A one-dimensional mixture of three Bose gases with contact repulsion

Spinless particles fill an infinite line, with ħ = 1, total density 1 and pair potentials λc δ(x − x′). We bound the ground-state energy per particle, E, at λ = 0.05, 0.2, 1 and 10.

Species | Density | Mass | c with A | c with B | c with C
A (boson) | 0.3 | 1 | 5 | 5 | 2
B (boson) | 0.6 | 1.25 | 5 | 5 | 2
C (boson) | 0.1 | 1 | 2 | 2 | 2

Bounds on E and e(γ) are rounded outwards (lower ones down, upper ones up). Gaps come from the printed numbers.

A Lieb–Liniger gas of density n, inverse mass μ and coupling g has the energy density μn³e(γ)/2, with γ = g/(μn). Here e rises from γ at weak coupling to π²/3, and is enclosed from its integral equation, at the unrounded γ. The lowest state of any symmetry is bosonic, so this is a lower bound for any set of species that share μ and g. Split H into such pieces, where the μ's of those that hold a species add to at most its 1/mass, and the g's of those that hold a pair to at most its λc. The pieces' energies add to a lower bound.

λ | Piece | n | μ | g | γ | e(γ) ≥ | Energy
0.05 | ABC | 1 | 0.34 | 0.1 | 0.294 | 0.23199 | 0.039438
0.05 | AB | 0.9 | 0.457 | 0.15 | 0.365 | 0.27977 | 0.046603
So E ≥ 0.08604.
0.2 | ABC | 1 | 0.34 | 0.4 | 1.18 | 0.7226 | 0.12284
0.2 | AB | 0.9 | 0.458 | 0.6 | 1.46 | 0.8440 | 0.14090
So E ≥ 0.2637.
1 | ABC | 1 | 0.38 | 2 | 5.26 | 1.811 | 0.3441
1 | AB | 0.9 | 0.42 | 3 | 7.94 | 2.140 | 0.3276
So E ≥ 0.671.
10 | ABC | 1 | 0.8 | 20 | 25.0 | 2.823 | 1.1292
10 | A | 0.3 | 0.2 | 30 | 500 | 3.263 | 0.0088
So E ≥ 1.138. Unused coupling: AB 30, BB 30.

From above, a group of species shares one Lieb–Liniger wavefunction, with μ averaged over its particles and g over its pairs. Groups that overlap are independent, and add the mean field λc n n′ for each two of their species. Separate domains divide the line; n is then the density inside one, and its energy is weighted by its share.

λ | Group | Domain (share) | n | μ | g | γ | e(γ) ≤ | Energy
0.05 | AB | 1 (1) | 0.9 | 13/15 | 0.25 | 0.321 | 0.25013 | 0.079016
0.05 | C | 1 (1) | 0.1 | 1 | 0.1 | 1.00 | 0.63923 | 0.000320
Mean field adds 0.009000, so E ≤ 0.08834.
0.2 | A | 1 (0.32) | 15/16 | 1 | 1 | 1.07 | 0.6715 | 0.08853
0.2 | B | 2 (0.68) | 15/17 | 0.8 | 1 | 1.42 | 0.8279 | 0.15469
0.2 | C | 2 (0.68) | 5/34 | 1 | 0.4 | 2.72 | 1.276 | 0.00138
Mean field adds 0.03529, so E ≤ 0.2799.
1 | AC | 1 (0.39) | 40/39 | 1 | 59/16 | 3.60 | 1.498 | 0.3152
1 | B | 2 (0.61) | 60/61 | 0.8 | 5 | 6.35 | 1.966 | 0.4565
So E ≤ 0.772.
10 | A | 1 (0.31) | 30/31 | 1 | 50 | 51.7 | 3.050 | 0.4285
10 | B | 2 (0.59) | 60/59 | 0.8 | 50 | 61.5 | 3.087 | 0.7662
10 | C | 3 (0.1) | 1 | 1 | 20 | 20.0 | 2.725 | 0.1363
So E ≤ 1.331.

Method | λ = 0.05 | λ = 0.2 | λ = 1 | λ = 10
E ≥, pieces of one species (0.02 s per λ) | 0.04052 | 0.1133 | 0.239 | 0.318
E ≥, pieces of up to two species (0.05 s) | 0.07851 | 0.2387 | 0.595 | 0.923
E ≥, pieces of up to three species (0.07 s) | 0.08604 | 0.2637 | 0.671 | 1.138
E ≤, all independent | 0.09453 | 0.3295 | 1.320 | 11.119
E ≤, one group | 0.08898 | 0.2828 | 0.781 | 1.340
E ≤, all apart | 0.09203 | 0.2888 | 0.780 | 1.331
E ≤, best grouping | 0.08834 | 0.2799 | 0.772 | 1.331
best gap/upper bound | 2.6% | 5.8% | 13% | 15%